A two-dimensional donor in a disc with a magnetic field and a flux line: hypervirial bounds

In effective atomic units, H = ½(−i∇ + A)² − 1/r acts in the 2D continuum region r < 6, with ψ = 0 at r = 6. The vector potential A_φ = 0.125r + 0.5/r describes a uniform field B = 0.25 and a line of 0.5 flux quanta at the centre. States go as e^(imφ). The wave function is regular at r = 0. Use moments of the density to locate E, the lowest level with m = −2, and its force on the wall at r = R = 6, meaning −∂E/∂R at fixed potential. Levels are counted within that sector.

Bounds, including intermediate ones, are rounded outwards (lower ones down, upper ones up), and the e at which the search starts is rounded down. Gaps come from the printed numbers.

Here ½(m/r + A_φ)² = 1.125/r² − 0.1875 + 0.0078125r², so the kinetic energy has angular momentum 3/2. With r = 6x and e = 72E, u = √r × (radial function) obeys −u″ + Qu = eu, where Q = 2/x² − 12/x − 27/2 + (81/4)x². Let ∫u² dx = 1 and w = u′(1)². For g(0) = 0, the commutator with g∂ + ∂g gives ⟨Dg⟩ = g(1)w, where Dg = ½g‴ + 2(e − Q)g′ − Q′g. So
  g = x: w = 2e + 12⟨1/x⟩ + 27 − 81⟨x²⟩
  g = x²: w = 4e⟨x⟩ − 4⟨1/x⟩ + 36 + 54⟨x⟩ − (243/2)⟨x³⟩
  g = x³: w = 6e⟨x²⟩ − 5 + 60⟨x⟩ + 81⟨x²⟩ − 162⟨x⁴⟩
  g = x⁴: w = 8e⟨x³⟩ + 84⟨x²⟩ + 108⟨x³⟩ − (405/2)⟨x⁵⟩
  g = x⁵: w = 10e⟨x⁴⟩ + 14⟨x²⟩ + 108⟨x³⟩ + 135⟨x⁴⟩ − 243⟨x⁶⟩
  g = x⁶: w = 12e⟨x⁵⟩ + 40⟨x³⟩ + 132⟨x⁴⟩ + 162⟨x⁵⟩ − (567/2)⟨x⁷⟩
  g = x⁷: w = 14e⟨x⁶⟩ + 81⟨x⁴⟩ + 156⟨x⁵⟩ + 189⟨x⁶⟩ − 324⟨x⁸⟩
  g = x⁸: w = 16e⟨x⁷⟩ + 140⟨x⁵⟩ + 180⟨x⁶⟩ + 216⟨x⁷⟩ − (729/2)⟨x⁹⟩
If Dg > 0 inside and g(1) ≤ 0, the two sides have opposite signs, so no level has that e. Dg is linear in e, so checking two energies excludes all between. The windows below are placed knowing the levels, from local-energy bounds.

The terms −0.1875 + 0.0078125r² are at least −0.1875. Removing the wall at r = 6 lowers every level, to the Coulomb level n = 3/2 + 1/2 = 2, so E ≥ −1²/(2·2²) − 0.1875 = −0.3125. The search therefore starts at e = −23.

g = x + 2x² − 28x³ + 63x⁴ − 57x⁵ + 19x⁶ has g(1) = 0 and
  x·Dg = e(2x + 8x² − 168x³ + 504x⁴ − 570x⁵ + 228x⁶) + 4 + 239x − 1572x² + 2145x³ + 1165x⁴ − 651x⁵ − (19359/2)x⁶ + 13851x⁷ − (10773/2)x⁸.
At e = −23 that is 4 + 193x − 1756x² + 6009x³ − 10427x⁴ + 12459x⁵ − (29847/2)x⁶ + 13851x⁷ − (10773/2)x⁸, which stays above 3.3 on 0 < x < 1, coming closest near x = 0.35.
At e = −18 that is 4 + 203x − 1716x² + 5169x³ − 7907x⁴ + 9609x⁵ − (27567/2)x⁶ + 13851x⁷ − (10773/2)x⁸, which stays above 0.11 on 0 < x < 1, coming closest near x = 0.42.
This excludes −23 ≤ e ≤ −18.

g = 2x + 5x² − 51x³ + 76x⁴ − 67x⁶ + 35x⁷ has g(1) = 0 and
  x·Dg = e(4x + 20x² − 306x³ + 608x⁴ − 804x⁶ + 490x⁷) + 4 + 489x − 2790x² + 2091x³ + (9841/2)x⁴ + 2253x⁵ − 20784x⁶ + 6615x⁷ + (37989/2)x⁸ − 11340x⁹.
At e = −18 that is 4 + 417x − 3150x² + 7599x³ − (12047/2)x⁴ + 2253x⁵ − 6312x⁶ − 2205x⁷ + (37989/2)x⁸ − 11340x⁹, which stays above 1.5 on 0 < x < 1, coming closest near x = 0.36.
At e = −17 that is 4 + 421x − 3130x² + 7293x³ − (10831/2)x⁴ + 2253x⁵ − 7116x⁶ − 1715x⁷ + (37989/2)x⁸ − 11340x⁹, which stays above 0.11 on 0 < x < 1, coming closest near x = 0.38.
This excludes −18 ≤ e ≤ −17.

g = x + 2x² − 210x³ + 1193x⁴ − 2724x⁵ + 3075x⁶ − 1720x⁷ + 383x⁸ has g(1) = 0 and
  x·Dg = e(2x + 8x² − 1260x³ + 9544x⁴ − 27240x⁵ + 36900x⁶ − 24080x⁷ + 6128x⁸) + 4 + 1149x − 12492x² + 44985x³ − 42591x⁴ − 67140x⁵ + (83735/2)x⁶ + 405792x⁷ − (1578069/2)x⁸ + 557280x⁹ − (279207/2)x¹⁰.
At e = −3 that is 4 + 1143x − 12516x² + 48765x³ − 71223x⁴ + 14580x⁵ − (137665/2)x⁶ + 478032x⁷ − (1614837/2)x⁸ + 557280x⁹ − (279207/2)x¹⁰, which stays above 0.42 on 0 < x < 1, coming closest near x = 0.57.
At e = 4 that is 4 + 1157x − 12460x² + 39945x³ − 4415x⁴ − 176100x⁵ + (378935/2)x⁶ + 309472x⁷ − (1529045/2)x⁸ + 557280x⁹ − (279207/2)x¹⁰, which stays above 1 on 0 < x < 1, coming closest near x = 0.70.
This excludes −3 ≤ e ≤ 4.

Local-energy bounds show that the lowest level is the only one between e = −17 and −3, with the next Δ ≈ 35.9 higher. For each degree of g, linear programs extend chains of excluded windows inwards from those two values until the steps become small, each aimed part of the way to the known level and checked exactly. On what is left, any g with g(1) = 1 puts w between the extremes of Dg.
degree | new windows | e ≥ | e ≤ | gap/Δ | w ≥ | w ≤ | seconds
4 | 0 | −17 | −3 | 0.39 | 0 | 26 | 0.06
6 | 1 | −17 | −3 | 0.39 | 0 | 24 | 0.09
8 | 11 | −13.6 | −10.6 | 0.084 | 8.9 | 12.7 | 0.3
10 | 16 | −12.02 | −11.74 | 0.0078 | 10.90 | 11.23 | 0.5
12 | 18 | −11.931 | −11.902 | 8.1e-4 | 11.012 | 11.046 | 0.7
14 | 22 | −11.9259 | −11.9197 | 1.7e-4 | 11.0179 | 11.0251 | 0.9
16 | 8 | −11.9252 | −11.9220 | 8.9e-5 | 11.0188 | 11.0225 | 0.7
The best of these give −0.165628 ≤ E ≤ −0.165583, and the force w/(2R³) = w/432 lies between 0.0255064 and 0.0255151.

The eigenfunction has e ≈ −11.92, ⟨1/x⟩ ≈ 2.404, ⟨x⟩ ≈ 0.4818 and ⟨x²⟩ ≈ 0.2590 (uncertified), so the first relation reads w ≈ −23.84 + 28.85 + 27.00 − 20.98 ≈ 11.0.